Quantum free energy of a double well coupled to two oscillators at T = 1

With ħ and Boltzmann's constant 1, H = (p_x² + p_y² + p_z²)/2 + V on the whole of space, and V = −2x² + (1/2)(−x + y)² + 2(−(1/2)x + z)² + (1/2)x⁴. Bound F = −T ln Z, where Z = tr e^(−H/T).

Bounds are rounded outwards (lower ones down, upper ones up), and the gaps between them come from the printed numbers, unless stated otherwise.

Expanded, V = (1/2)x⁴ − x² − xy − 2xz + (1/2)y² + 2z².

Take a Gaussian state centred at 0 with covariances [7/8, 3/4, 3/8; 3/4, 15/8, 3/8; 3/8, 3/8, 1/2] in position and [11/9, 0, −1/9; 0, 10/9, 0; −1/9, 0, 4/3] in momentum. By Wick, ⟨x⁴⟩ = 147/64, ⟨x²⟩ = 7/8, ⟨xy⟩ = 3/4, ⟨xz⟩ = 3/8, ⟨y²⟩ = 15/8 and ⟨z²⟩ = 1/2, so ⟨H⟩ = 11/6 + 147/128 − 7/8 − 3/4 − 3/4 + 15/16 + 1 = 977/384. The covariances' product has eigenvalues (n + ½)² = 0.3641, 0.6614, 2.7106, and those Bose occupations give the entropy S = Σ[(n + 1)ln(n + 1) − n ln n] ≈ 2.5475. Any state has ⟨H⟩ − TS ≥ F (Gibbs–Bogoliubov), so F ≤ −0.0032.

Oscillator states |n,m,l⟩ of frequencies 14/5, 1 and 2 about (6/5, 6/5, 3/5) have ⟨H⟩ ≈ 0.095663n² + 2.6814n + m + 2l + 0.99749, whose lowest values are 0.997, 1.997, 2.997, 2.997, 3.775, 3.997, 3.997. By Peierls's inequality their Boltzmann factors sum to at most Z, so all those with n, m, l ≤ 9 together give F ≤ 0.3300.

From below, V = (5/4)x² − xy − 2xz + (1/2)y² + 2z² − 81/32 + P with P = (1/2)(x² − 9/4)² ≥ 0. Dropping P lowers every level, and leaves a harmonic well with floor −81/32, Hessian [5/2, −1, −2; −1, 1, 0; −2, 0, 4] and ω² = 0.19907, 1.83958, 5.46135. The floor plus Σ T ln(2 sinh(ω/2T)), about −2.5313 − 0.7988 + 0.3803 + 1.0669, gives F ≥ −1.8829.

Another split, picked for its gap in a larger basis, is V = 2x² − xy − 2xz + (1/2)y² + 2z² − 9/2 + P with P = (1/2)(x² − 3)². Now keep P, and let Π project on the harmonic well's states of few quanta. The levels of ΠHΠ bound F from above. Replacing P by the smaller PΠ(ΠPΠ)⁻¹ΠP (Bazley–Fox) bounds it from below, and changes only finitely many harmonic levels, so the rest sum exactly. Gaps are relative to the estimated mean energy above V's minimum, Δ ≈ 3.99.
quanta | states | F ≥ | F ≤ | gap/Δ | time
1 | 4 | −2.100 | 0.692 | 70% | 0.01 s
2 | 10 | −1.584 | 0.132 | 43% | 0.02 s
3 | 20 | −1.181 | −0.202 | 25% | 0.03 s
4 | 35 | −0.916 | −0.369 | 14% | 0.04 s
6 | 84 | −0.677 | −0.503 | 4.4% | 0.1 s
8 | 165 | −0.609 | −0.554 | 1.4% | 0.3 s
11 | 364 | −0.5858 | −0.5760 | 0.25% | 2 s
14 | 680 | −0.5823 | −0.5804 | 0.048% | 5 s
With 165 states the first levels lie in [0.844, 0.849], [0.926, 0.936], [1.64, 1.66], [1.88, 1.91], [2.44, 2.46], [2.50, 2.55], [2.78, 2.82]. With the first split, 84 states would leave an unrounded gap of 11% of Δ. That split's harmonic bound beats the first row's lower bound.

These are the bounds on F over a range of temperatures, with each simple method's parameters chosen anew.
T | harmonic: F ≥ | 680 states | Gaussian: F ≤ | Peierls: F ≤
2 | −5.733 | [−4.065, −4.003] | −3.376 | −2.621
1 | −1.883 | [−0.583, −0.580] | −0.003 | 0.330
1/2 | −0.685 | [0.425, 0.426] | 0.830 | 0.914
1/4 | −0.324 | [0.702, 0.703] | 0.928 | 0.993